The mixture A₂B in a two-dimensional trap, with Coulomb forces

Two bosons A of mass 3 and one particle B of mass 4 move in ℝ², each with p²/2m + ½mx² (ħ = ω = 1). A pair at distance r has V = 9/r for AA and V = 9/r for AB. E is the ground-state energy.

Bounds, including those on the pairs' levels, are rounded outwards (lower ones down, upper ones up). The gap and its percentage come from the printed numbers.

The total mass is 6 + 4 = 10. Post's identity makes H − 1 a sum of pair terms ½wp² + ½kr² + V, with k = mm′/10 and w = (m + m′)²/(10mm′). Bazley's projection certifies their levels.
pair | number | k | w | √(wk) | first order | level ≥
AA | 1 | 9/10 | 2/5 | 0.6000 | 0.6000 + 19.5372 | 6.7832
AB | 2 | 6/5 | 49/120 | 0.7000 | 0.7000 + 20.8862 | 7.4998
So E ≥ 1 + 6.7832 + 2 × 7.4998 = 22.7828.

The internal kinetic energy of A₂ can be reshared, since any normalized mix of pᵢ − P/N, pⱼ − P′/N′ and two species' relative momentum is conjugate to r, with P and P′ their total momenta. A share s from N bosons of total mass M gives like pairs w = 4s/M, and n unlike pairs √w = Σ√(s(N − 1)²/Mn) + √((M + M′)²/10MM′n). A gives 0.6 (was 3/5) to AA and 0.4 (was 2/5) to AB (0.19 s to optimize).
pair | w, rounded down | √(wk) | first order | level ≥
AA | 0.6 × 2/3 ≥ 0.40000 | 0.6000 | 0.6000 + 19.5372 | 6.7832
AB | [√(0.4 × 1/12) + √(5/24)]² ≥ 0.40833 | 0.7000 | 0.7000 + 20.8862 | 7.4998
Now E ≥ 1 + 6.7832 + 2 × 7.4998 = 22.7828.

From above take exp(−½Σar²), with a = 0.083 for AA and 0.13 for AB. A pair has ⟨r²⟩ = R and ⟨1/r⟩ = √(π/R), where R is its resistance in a network of conductances a. Modes within A have stiffness 2 × 0.083 + 1 × 0.13 = 0.296. Energies are rounded up.
pair | R | (1/2)a(1/m + 1/m′) | (1/2)kR | ⟨V⟩ | all such pairs
AA | 2/0.296 ≈ 6.7568 | 0.0277 | 3.0406 | 6.1369 | 9.2052
AB | (1/2)/0.296 + 1/0.2600 ≈ 5.53534 | 0.0380 | 3.3213 | 6.7803 | 20.2792
With the centre of mass, E ≤ 30.4844.

So 22.7828 ≤ E ≤ 30.4844. The gap 7.7016 is 39% of the trial state's Σ|⟨V⟩| = 19.7, and resharing gained nothing. Gaussians of the unrounded widths overshoot the reshared levels by totals of 2.4239 for AA and 5.2774 for AB, leaving 0.0003 for the trial state's extra kinetic energy and rounding.

Scaling every V gives:
V for AB | A's share to AB | Post | reshared | upper
1.8/r | 0.4 | 9.561 | 9.561 | 11.339
36/r | 0.4 | 53.275 | 53.275 | 75.073